Ground-state positivity for the transverse-field Ising model on a triangle

Each site has a spin ½ with Pauli matrices X, Y, Z, and a string is a product of these. Without a trial state, bound ⟨O⟩ from below in every ground state, for
  (a) H = −3Z₁Z₂ − 4Z₁Z₃ − 3Z₂Z₃ − X₁ − X₂ − X₃
    O = Z₂Z₃
  (b) H = 2Z₁Z₂ + 2Z₁Z₃ + Z₂Z₃ − 4X₁ − 4X₂ − 4X₃
    O = −Z₁Z₂
  (c) H = −3Z₁Z₂ − Z₁Z₃ − Z₂Z₃ − X₁ − X₂ − 4X₃
    O = Z₁Z₂

Lower bounds are rounded down. Percentages come from the rounded numbers as printed.

(a) No operator A can lower a ground state's energy E₀, so ⟨A†[H, A]⟩ = ⟨A†(H − E₀)A⟩ ≥ 0. Write Re for the Hermitian part. Squares have nonnegative means in any state. A commutator with H has mean 0 in any eigenstate. Take
  A₁ = 3X₂ + 2iY₂Z₃ + iZ₁Y₂
    [H, A₁] = −18iZ₁Y₂ − 18Z₁X₂Z₃ − 18X₂ − 18iY₂Z₃ − 2Y₁Y₂ + 4Z₂Z₃ + 2Z₁Z₂ − 4Y₂Y₃
    Re(A₁†[H, A₁]) = −108 + 108Z₁Z₂ − 108Z₁Z₃ + 108Z₂Z₃ + 2X₁ + 10X₂ + 8X₃ + 8Z₁X₂Z₃
  A₂ = 2X₃ + iZ₂Y₃ + iZ₁Y₃
    [H, A₂] = −14Z₁Z₂X₃ − 16iZ₁Y₃ − 12iZ₂Y₃ − 14X₃ − 2Y₁Y₃ − 2Y₂Y₃ + 2Z₂Z₃ + 2Z₁Z₃
    Re(A₂†[H, A₂]) = −56 − 56Z₁Z₂ + 60Z₁Z₃ + 52Z₂Z₃ + 2X₁ + 2X₂ + 4X₃ + 4Z₁Z₂X₃
  A₃ = 4 − 2Z₁Z₂ − 2X₂ − 2X₃ − 3iZ₂Y₃
    A₃†A₃ = 37 − 16Z₁Z₂ − 16X₂ − 16X₃ + 8Z₁Z₂X₃ + 8X₂X₃ + 12Y₂Y₃ − 12Z₂Z₃
  i[H, Y₂Z₃]/2 = −3Z₁X₂Z₃ − 3X₂ + Z₂Z₃ − Y₂Y₃, whose mean is 0
  i[H, Z₂Y₃]/2 = −4Z₁Z₂X₃ − 3X₃ − Y₂Y₃ + Z₂Z₃, whose mean is 0
Let W = 5Re(A₁†[H, A₁]) + 9Re(A₂†[H, A₂]) + 2A₃†A₃ + 12(i[H, Y₂Z₃]/2) + 13(i[H, Z₂Y₃]/2), and compare it with O term by term:
operator | coefficient in W | in 1009·O
Z₂Z₃ | 5·108 + 9·52 + 2·(−12) + 12 + 13 = 1009 | 1009
Z₁Z₂ | 5·108 + 9·(−56) + 2·(−16) = 4 | 0
Z₁Z₃ | 5·(−108) + 9·60 = 0 | 0
X₁ | 5·2 + 9·2 = 28 | 0
X₂ | 5·10 + 9·2 + 2·(−16) + 12·(−3) = 0 | 0
X₃ | 5·8 + 9·4 + 2·(−16) + 13·(−3) = 5 | 0
Z₁X₂Z₃ | 5·8 + 12·(−3) = 4 | 0
Z₁Z₂X₃ | 9·4 + 2·8 + 13·(−4) = 0 | 0
X₂X₃ | 2·8 = 16 | 0
Y₂Y₃ | 2·12 + 12·(−1) + 13·(−1) = −1 | 0
1 | 5·(−108) + 9·(−56) + 2·37 = −970 | 0
So 1009·O = W + 970 − 4Z₁Z₂ − 28X₁ − 5X₃ − 4Z₁X₂Z₃ − 16X₂X₃ + Y₂Y₃. As ⟨W⟩ ≥ 0 and no string's mean exceeds 1 in size, ⟨O⟩ ≥ (970 − 4 − 28 − 5 − 4 − 16 − 1)/1009 = 912/1009 ≥ 0.9038.

Numerically (uncertified) the mean is 0.969, of which the bound proves 93%.

(b) Take
  A₁ = 5Y₁ − 3iZ₁ − 8Y₁X₂
    [H, A₁] = −20iX₁Z₂ − 20iX₁Z₃ + 32iX₁X₂Z₃ − 16iY₁Y₂Z₃ − 40iZ₁ + 24Y₁ + 64iZ₁X₂
    Re(A₁†[H, A₁]) = 240 − 100Z₁Z₂ − 356Z₁Z₃ + 320Z₁X₂Z₃ − 128Z₂Z₃ + 784X₁ − 640X₁X₂ − 384X₂
  A₂ = 5Y₂ + iZ₁X₂ + 5iZ₂
    [H, A₂] = −20iZ₁X₂ − 44Y₂ − 2Z₁Y₂Z₃ − 10iX₂Z₃ − 8Y₁X₂ − 40iZ₂
    Re(A₂†[H, A₂]) = −440 − 144Z₁Z₂ − 20Z₁Z₃ − 52Z₂Z₃ + 10Z₁X₂Z₃ + 8X₁ + 420X₂ − 40Y₁Y₂
  A₃ = 6Z₁Z₂ + Z₁Z₃ + Z₂Z₃ + 2X₂ − 2iY₁Z₂ − 4iZ₁Y₂
    A₃†A₃ = 62 + 12Z₂Z₃ + 12Z₁Z₃ − 24X₁ − 48X₂ + 18Z₁Z₂ − 4Z₁X₂Z₃ − 4X₁Z₂Z₃ − 8Y₁Y₂ + 16X₁X₂
  i[H, Y₁Z₂]/2 = 2X₁ + 2X₁Z₂Z₃ + 4Z₁Z₂ − 4Y₁Y₂, whose mean is 0
  i[H, Z₁Y₂]/2 = 2X₂ + Z₁X₂Z₃ − 4Y₁Y₂ + 4Z₁Z₂, whose mean is 0
Let W = Re(A₁†[H, A₁]) + 7Re(A₂†[H, A₂]) + 41A₃†A₃ + 82(i[H, Y₁Z₂]/2) − 234(i[H, Z₁Y₂]/2):
operator | in W | in 978·O
Z₁Z₂ | −100 + 7·(−144) + 41·18 + 82·4 − 234·4 = −978 | −978
Z₁Z₃ | −356 + 7·(−20) + 41·12 = −4 | 0
Z₁X₂Z₃ | 320 + 7·10 + 41·(−4) − 234 = −8 | 0
Z₂Z₃ | −128 + 7·(−52) + 41·12 = 0 | 0
X₁ | 784 + 7·8 + 41·(−24) + 82·2 = 20 | 0
X₁X₂ | −640 + 41·16 = 16 | 0
X₂ | −384 + 7·420 + 41·(−48) − 234·2 = 120 | 0
Y₁Y₂ | 7·(−40) + 41·(−8) + 82·(−4) − 234·(−4) = 0 | 0
X₁Z₂Z₃ | 41·(−4) + 82·2 = 0 | 0
1 | 240 + 7·(−440) + 41·62 = −298 | 0
So 978·O = W + 298 + 4Z₁Z₃ + 8Z₁X₂Z₃ − 20X₁ − 16X₁X₂ − 120X₂. Thus ⟨O⟩ ≥ (298 − 4 − 8 − 20 − 16 − 120)/978 = 65/489 ≥ 0.1329.

Numerically the mean is 0.208, of which the bound proves 64%.

(c) Take
  A₁ = 5X₁ + 4iY₁Z₂ + iY₁Z₃ + X₁X₂
    [H, A₁] = −30iY₁Z₂ − 26X₁ − 14X₁Z₂Z₃ − 8Y₁Y₂ − 10iY₁Z₃ − 2iY₁X₂Z₃ − 2iX₁Y₂Z₃ + 8Z₁Z₂ + 2Z₁Z₃ − 8Y₁Y₃
    Re(A₁†[H, A₁]) = −260 + 276Z₁Z₂ − 138Z₂Z₃ + 134Z₁Z₃ + 28Z₁X₂Z₃ + 34X₁ + 4X₂ + 8X₃ + 16X₁Z₂Z₃ − 8Y₁Y₂
  A₂ = X₂ + iZ₁Y₂
    [H, A₂] = −6iZ₁Y₂ − 6X₂ − 2Z₁X₂Z₃ − 2iY₂Z₃ − 2Y₁Y₂ + 2Z₁Z₂
    Re(A₂†[H, A₂]) = −12 + 12Z₁Z₂ − 4Z₁Z₃ + 4Z₂Z₃ + 2X₁ + 2X₂
  A₃ = 2Y₂ − 2iZ₁X₂ + X₁Y₂ + iZ₂
    [H, A₃] = 12iZ₁X₂ − 14Y₂ + 4Y₁X₂ − 4Z₁Y₂Z₃ + 4iX₂Z₃ − 2iY₁Y₂Z₃ + 2iX₁X₂Z₃ − 2iX₁Z₂ − 4iZ₂
    Re(A₃†[H, A₃]) = −56 + 56Z₁Z₂ − 14Z₁Z₃ + 18Z₂Z₃ + 4Z₁X₂Z₃ + 12X₁Z₂Z₃ − 8X₁ + 8X₁X₂ + 24X₂ + 8Y₁Y₂
  i[H, Y₁Z₂]/2 = −3X₁ − X₁Z₂Z₃ + Z₁Z₂ − Y₁Y₂, whose mean is 0
  i[H, Z₁Y₂]/2 = −3X₂ − Z₁X₂Z₃ − Y₁Y₂ + Z₁Z₂, whose mean is 0
Let W = Re(A₁†[H, A₁]) + 30Re(A₂†[H, A₂]) + Re(A₃†[H, A₃]) + 28(i[H, Y₁Z₂]/2) + 29(i[H, Z₁Y₂]/2):
operator | in W | in 749·O
Z₁Z₂ | 276 + 30·12 + 56 + 28 + 29 = 749 | 749
Z₂Z₃ | −138 + 30·4 + 18 = 0 | 0
Z₁Z₃ | 134 + 30·(−4) − 14 = 0 | 0
Z₁X₂Z₃ | 28 + 4 + 29·(−1) = 3 | 0
X₁ | 34 + 30·2 − 8 + 28·(−3) = 2 | 0
X₂ | 4 + 30·2 + 24 + 29·(−3) = 1 | 0
X₃ | 8 | 0
X₁Z₂Z₃ | 16 + 12 + 28·(−1) = 0 | 0
Y₁Y₂ | −8 + 8 + 28·(−1) + 29·(−1) = −57 | 0
X₁X₂ | 8 | 0
1 | −260 + 30·(−12) − 56 = −676 | 0
So 749·O = W + 676 − 3Z₁X₂Z₃ − 2X₁ − X₂ − 8X₃ − 8X₁X₂ + 57Y₁Y₂. Thus ⟨O⟩ ≥ (676 − 3 − 2 − 1 − 8 − 8 − 57)/749 = 597/749 ≥ 0.7970.

Numerically the mean is 0.856, of which the bound proves 93%.